The scattering length of the finite-range potential (1 − r⁶)² in the s wave, bounded by its Born series

In the continuum in three dimensions, H = −∇² + g v(r) (ħ = 1, mass ½), with v(r) = (1 − r⁶)² for r < 1 and v = 0 beyond. At zero energy and ℓ = 0 the radial function R approaches 1 − a/r. How tightly do N Born terms confine a at g = 25 and g = −3.5, and what changes with ℓ = 1?

Bounds are rounded outwards (lower ones down, upper ones up), as is the limit on the eigenvalues x, but coefficients in formulas go to the nearest. Percentages, except shares of μ, come from the printed numbers.

Expand R = Σ(−g)ⁿfₙ from the free solution f₀ = 1. Later orders are bounded and solve −fₙ₊₁″ − 2fₙ₊₁′/r = v fₙ with fₙ₊₁′(1) = −fₙ₊₁(1). Then a = m₀g − m₁g² + m₂g³ − …, with mₙ = fₙ₊₁(1).

v f₀ = 1 − 2r⁶ + r¹²
f₁ = 9/28 − r²/6 + r⁸/36 − r¹⁴/210
m₀ = 8/45 ≈ 0.1777778
v f₁ = 9/28 − r²/6 − 9r⁶/14 + 13r⁸/36 + 9r¹²/28 − 143r¹⁴/630 + 47r²⁰/1260 − r²⁶/210
f₂ = 7339/86240 − 3r²/56 + r⁴/120 + r⁸/112 − 13r¹⁰/3960 − 3r¹⁴/1960 + 143r¹⁶/171360 − 47r²²/637560 + r²⁸/170520
m₁ = 27904/623645 ≈ 0.04474340
m₂ ≈ 0.01145595, m₃ ≈ 0.002938067, m₄ ≈ 0.0007536556, m₅ ≈ 0.0001933274, m₆ ≈ 0.00004959238

These are moments of a positive measure μ on the eigenvalues x of the Birman–Schwinger kernel K = √v (−∇²)⁻¹ √v, and a = ∫ g dμ/(1 + gx). Here Tr K = 9/28 ≈ 0.32143 and Tr K² = 103/1540 ≈ 0.066883, which exceeds each x², so 0 < x < 1/3.8. For g > −3.8, Jensen's inequality for dμ shows that (8g/45)/(1 + 31392g/124729) is below a for repulsion and above it for attraction. For x dμ it gives a ≤ 8g/45 − (27904g²/623645)/(1 + 0.256037g). For (1 − 3.8x)dμ, whose mean is (m₁ − 3.8m₂)/(m₀ − 3.8m₁) ≈ 0.156175, it gives a ≥ 0.0190705g/(1 + 0.156175g) + 0.158707g/(1 + 5g/19). With m₀m₂ − m₁² ≈ 0.000034641, m₀m₃ − m₁m₂ ≈ 9.7449×10⁻⁶ and m₁m₃ − m₂² ≈ 2.2037×10⁻⁷, the two-point Gauss rule sharpens the first formula to (8g/45 + 0.00526766g²)/(1 + 0.281312g + 0.00636141g²). Decimals are shown rounded, while these formulas, the Born sums and the bounds use unrounded ones. The tables use such rules for N moments, fixing nodes at the ends of the range as needed (Radau, Lobatto), and gaps are relative to a as found by direct integration.

At g = 25 the series diverges, its radius being below m₀/m₁ ≈ 3.973:
N | Born sum | lower | upper | gap
1 | 4.444 | 0.586 | 4.45 | 599%
2 | −23.52 | 0.609 | 0.755 | 23%
3 | 155.5 | 0.620 | 0.666 | 7.1%
4 | −992.2 | 0.64426 | 0.662 | 2.7%
5 | 6368 | 0.64441 | 0.64539 | 0.15%
6 | −40830 | 0.6451935 | 0.64536 | 0.026%
7 | 261900 | 0.6451947 | 0.64520217 | 0.0012%
Direct integration (uncertified) gives 0.64520140, so the upper bound has 95% of the slack at N = 4. The hard sphere's a ≤ 1 beats the upper bound up to N = 1.

At g = −3.5 the sector has no bound state, since 3.5 < 3.8:
N | Born sum | lower | upper | gap
1 | −0.6222 | −7.89 | −0.62 | 122%
2 | −1.170 | −7.57 | −5.22 | 39%
3 | −1.662 | −7.19 | −5.898 | 22%
4 | −2.102 | −6.47 | −5.9752 | 8.3%
5 | −2.498 | −5.989 | −5.976278 | 0.21%
6 | −2.854 | −5.97669 | −5.97631154 | 0.0063%
Direct integration (uncertified) gives −5.97631183, so the four-term sum misses by 65% and the Gauss rule by 0.019%.

With ℓ = 1, R approaches r − a/r², R/r = Σ(−g)ⁿfₙ, f₀ = 1 and −fₙ₊₁″ − 4fₙ₊₁′/r = v fₙ with fₙ₊₁′(1) = −3fₙ₊₁(1):
v f₀ = 1 − 2r⁶ + r¹²
f₁ = 3/28 − r²/10 + r⁸/44 − r¹⁴/238
m₀ = 24/935 ≈ 0.02566845
v f₁ = 3/28 − r²/10 − 3r⁶/14 + 49r⁸/220 + 3r¹²/28 − 1959r¹⁴/13090 + 163r²⁰/5236 − r²⁶/238
f₂ = 634941/80634400 − 3r²/280 + r⁴/280 + 3r⁸/1232 − 49r¹⁰/28600 − 3r¹⁴/6664 + 1959r¹⁶/3979360 − 163r²²/2879800 + r²⁸/206584
m₁ = 361728/250575325 ≈ 0.001443590
m₂ ≈ 0.00008812259, m₃ ≈ 5.470296×10⁻⁶
Now Tr K = 3/28 ≈ 0.10714 and Tr K² = 6147/1439900 ≈ 0.0042690, so 0 < x < 1/15.3. For g > −15.3, 0.00604146g/(1 + 0.0266128g) + 0.0196270g/(1 + 10g/153) ≤ a ≤ 24g/935 − 0.00144359g²/(1 + 0.0610441g). At g = 25 that is 0.2769 ≤ a ≤ 0.2846, around the integrated 0.28050, a gap of 2.7% instead of 7.1%. The Gauss rule (24g/935 + 0.000459882g²)/(1 + 0.0741561g + 0.000737418g²) gives a ≥ 0.28030. Numerically, the largest x is 1/16.02 instead of 1/3.898, and its share of μ 87% instead of 98%.